Weighted cluster bounds for the extended Hubbard model of poly(2,5-pentalenylene amine)

An infinite chain of C8H5N units is modelled by one π orbital on each of the sites A, B, C, D, E, F, G, L (carbon); M (NH). Each cell's bonds, with the far end's cell offset in brackets, are of four types:
  α: A–B, A–C, F–L, G–L, with t = 2.4
  β: B–D, C–E, D–F, E–G, with t = 2.4
  γ: D–E, with t = 2.2
  δ: L–M, M–A(1), with t = 2.1
Coordination numbers are 3 for A, D, E and L, and 2 for B, C, F, G and M.

  H = Σ_bonds [−t T_ij + V q_i q_j] + Σ_sites [(U/2) q_i² + ε q_i],

with T_ij = Σ_σ (c†_iσ c_jσ + h.c.) and q_i = n_i − Z_i. Here V = 1.5 and U = 6; ε = 0, Z = 1 on A, B, C, D, E, F, G and L; ε = −1, Z = 2 on M. Energies are in eV. There are n = 19/18 electrons per site, or 19/2 per cell (the neutral chain has 10 per cell, so it is doped), and e is the ground-state energy per site. How well do clusters of 2 to 7 sites bound e from below?

Bounds are rounded outwards (lower ones down, upper ones up), and levels are rounded down unless marked “about”. Unless stated otherwise, gaps and percentages come from the printed numbers.

Single bonds. Sharing each site's terms equally among its bonds writes H − μ Σ q_i, with μ = 1.6, as a sum of two-site operators h.
  α, 4 per cell (1 = A, 2 = B): h = −2.4 T_12 + 1.5 q_1 q_2 + q_1² + 1.5 q_2² − (8/15) q_1 − 0.8 q_2. With N = 0 to 4 electrons the lowest levels are 16/3, −0.5138, −4.3320, −1.8196 and 8/3.
  β, 4 per cell (1 = B, 2 = D): h = −2.4 T_12 + 1.5 q_1 q_2 + 1.5 q_1² + q_2² − 0.8 q_1 − (8/15) q_2. The levels are 16/3, −0.5138, −4.3320, −1.8196 and 8/3.
  γ, 1 per cell (1 = D, 2 = E): h = −2.2 T_12 + 1.5 q_1 q_2 + (q_1² + q_2²) − (8/15)(q_1 + q_2). The levels are 137/30, −2/3, −4.1571, −26/15 and 73/30.
  δ, 2 per cell (1 = L, 2 = M): h = −2.1 T_12 + 1.5 q_1 q_2 + q_1² + 1.5 q_2² − (8/15) q_1 − 1.3 q_2. The levels are 197/15, 4.7019, −1.3946, −1.3949 and 7/15.
A cell has ⟨Σ q_i⟩ = −0.5, so e ≥ [4 × (−4.332) + 4 × (−4.332) − 4.1571 + 2 × (−1.3949) − 1.6 × 0.5]/9 ≥ −4.7115.

Upper bounds come from trial states. Uncorrelated sites, filled at random so as to minimize just the on-site terms, have energy 265/1536. A Hartree–Fock state (local spins up to 0.21, a net spin of 0.03 per site) gives e ≤ −1.7924. Matrix-product states of bond dimension 16, 40 and 100 give e ≤ −1.8511, −1.9183 and −1.9306. A gap is the distance from a lower bound to −1.9306, relative to the energy 265/1536 + 1.9306 ≈ 2.1031 gained over the uncorrelated sites.

Anderson's clusters. Averaging a ground state over the lattice's symmetries keeps its energy and gives equivalent terms equal means. The equivalent sites are A ~ L, B ~ C ~ F ~ G and D ~ E. So if a cluster operator h has the same total coefficient, for each type of term, as one cell of H − μ Σ q_i, then 9e + 0.5μ = ⟨h⟩, which is at least the lowest level λ of h over all sectors of particle number and Sᶻ. Each bound has its own best μ, and a cluster's means refer to a mixture of the lowest states of h with the right density. Several clusters (I, II, …) may share h, and then their λ add. In equal sharing, each of them counts once for every symmetric copy that it has per cell. The table gives the lower bound on e when each total is shared equally, and when the shares are optimized. Sites are named by position, so B1 is site B of cell 1.
row | sites | shape | bonds | largest sector | equal weights | optimized | gap | seconds
(a) | A0 B0 D0; B0 D0 E0; F0 L0 M0 | path; path; path | 1α 1β; 1β 1γ; 1α 1δ | 9 | −3.2422 | −2.9693 | 49% | 0.2
(b) | A0 B0 D0; L0 M0 A1; B0 D0 E0 | path; path; path | 1α 1β; 2δ; 1β 1γ | 9 | −3.3290 | −2.9527 | 49% | 0.1
(c) | A0 B0 D0 E0; F0 G0 L0 M0; A0 B0 D0 F0 | path; star; path | 1α 1β 1γ; 2α 1δ; 1α 2β | 36 | −3.0444 | −2.7083 | 37% | 0.4
(d) | D0 F0 L0 M0; B0 D0 E0 F0; F0 G0 L0 M0 | path; star; star | 1α 1β 1δ; 2β 1γ; 2α 1δ | 36 | −2.7355 | −2.4631 | 25% | 0.3
(e) | D0 E0 F0 L0 M0; A0 B0 C0 D0 F0; F0 G0 L0 M0 A1 | path; path; tree | 1α 1β 1γ 1δ; 2α 2β; 2α 2δ | 100 | −2.8030 | −2.5978 | 32% | 1
(f) | D0 E0 F0 L0 M0; F0 G0 L0 M0 A1; A0 B0 D0 E0 F0 | path; tree; tree | 1α 1β 1γ 1δ; 2α 2δ; 1α 2β 1γ | 100 | −2.8423 | −2.3918 | 22% | 2
(g) | D0 E0 F0 G0 L0 M0; B0 D0 F0 L0 M0 A1 | 5-ring, one dangling site; path | 2α 2β 1γ 1δ; 1α 2β 2δ | 400 | −2.7429 | −2.2440 | 15% | 1
(h) | B0 D0 E0 F0 G0 L0 M0; D0 E0 F0 G0 L0 M0 A1 | 5-ring, two dangling sites; 5-ring, two dangling sites | 2α 3β 1γ 1δ; 2α 2β 1γ 2δ | 1225 | −2.3323 | −2.1490 | 10% | 4
With equal weights (e), (f) and (g) each lose to some smaller cluster. Optimized, (g) with 6 sites beats every equal-weight row.

Number the sites as listed, from 1. Row (b) has bonds α 12, β 23 in I, δ 12 23 in II and β 12, γ 23 in III. In its certificate, at μ = −0.32, h is the sum over rows of the coefficient times the average of the operators.
operators | equal share | mean at equal shares (uncertified) | optimized coefficient, rounded
T_ij on β bonds, total −9.6:
  I: T_23 | 1/2 | 0.75 | −7.76
  III: T_12 | 1/2 | 1.79 | −1.84
q_i² on A and L, total 6:
  I: q_1² | 2/3 | 0.44 | 3.78
  II: q_1², q_3² | 1/3 | 0.41 | 2.22
q_i² on B, C, F and G, total 12:
  I: q_2² | 1/2 | 0.46 | 12.12
  III: q_1² | 1/2 | 0.36 | −0.12
q_i² on D and E, total 6:
  I: q_3² | 1/3 | 0.12 | −0.65
  III: q_2² | 1/3 | 0.41 | 5.77
  III: q_3² | 1/3 | 0.10 | 0.88
q_i q_j on β bonds, total 6:
  I: q_2 q_3 | 1/2 | −0.07 | 3.89
  III: q_1 q_2 | 1/2 | −0.33 | 2.11
q_i on A and L, total 0.64:
  I: q_1 | 2/3 | 0.02 | −0.49
  II: q_1, q_3 | 1/3 | 0.27 | 1.13
q_i on B, C, F and G, total 1.28:
  I: q_2 | 1/2 | −0.03 | 1.24
  III: q_1 | 1/2 | −0.08 | 0.04
q_i on D and E, total 0.64:
  I: q_3 | 1/3 | 0.02 | 0.42
  III: q_2 | 1/3 | 0.07 | 0.23
  III: q_3 | 1/3 | 0.01 | −0.01
The terms that leave no choice add −9.6 T_12 + 6 q_1 q_2 on I; −4.2(T_12 + T_23)/2 + 3 q_2² + 3(q_1 q_2 + q_2 q_3)/2 − 0.68 q_2 on II; −2.2 T_23 + 1.5 q_2 q_3 on III.
With 0, 1, 2, … electrons the lowest levels are about 23.97, −4.29, −20.267, −20.263, −20.268, −3.68, 26.31 on I; 20.45, 6.89, −1.70, −2.633, −2.633, −0.34, 3.35 on II; 9.88, −0.30, −3.830, −3.838, −3.840, −0.19, 10.40 on III. The proved minima give e ≥ [−20.2676 − 2.6335 − 3.8402 + 0.32 × 0.5]/9 ≥ −2.9535. A separate certificate, not shown, has less rounded coefficients, and its own minima over all particle numbers give −2.9527. Equal weights let ⟨T_12⟩ in III exceed ⟨T_23⟩ in I by 1.04, and the optimum brings both to about 1.26.

Reweighting (b) gains 0.3763, or 27% of its gap at equal weights. By the unrounded bounds of separate runs, reweighting only T_ij gives 44% of that gain, only q_i² gives 38%, only q_i q_j gives 28% and only q_i gives 5%. Reweighting all but T_ij gives 77%, all but q_i² gives 49%, all but q_i q_j gives over 99% and all but q_i gives 93%.

The gap 1.0221 of (b) splits among the terms of H by the difference of their uncertified means:
term | coefficient per site | mean in the bound | in the best trial state | part of the gap
T_ij on α bonds | −16/15 | 1.50623 | 1.06550 | 0.4701
T_ij on β bonds | −16/15 | 1.26074 | 1.11619 | 0.1542
T_ij on γ bonds | −11/45 | 1.36856 | 0.61271 | 0.1848
T_ij on δ bonds | −7/15 | 1.12754 | 0.69989 | 0.1996
q_i² on A and L | 2/3 | 0.36210 | 0.37680 | 0.0098
q_i² on B, C, F and G | 4/3 | 0.41854 | 0.35408 | −0.0859
q_i² on D and E | 2/3 | 0.33162 | 0.37826 | 0.0311
q_i² on M | 1/3 | 0.49668 | 0.27422 | −0.0742
q_i q_j on α bonds | 2/3 | −0.24285 | −0.13532 | 0.0717
q_i q_j on β bonds | 2/3 | −0.18386 | −0.14446 | 0.0263
q_i q_j on γ bonds | 1/6 | −0.18007 | −0.06889 | 0.0185
q_i q_j on δ bonds | 1/3 | −0.17945 | −0.07354 | 0.0353
q_i on M | −1/9 | −0.42928 | −0.25622 | −0.0192

Result: −2.1490 ≤ e ≤ −1.9306 eV, a gap of 10%. The lower bound comes from row (h), by a separate certificate that is not shown. The best mean-field energy found, −1.7924, is too high by 0.1382 to 0.3566.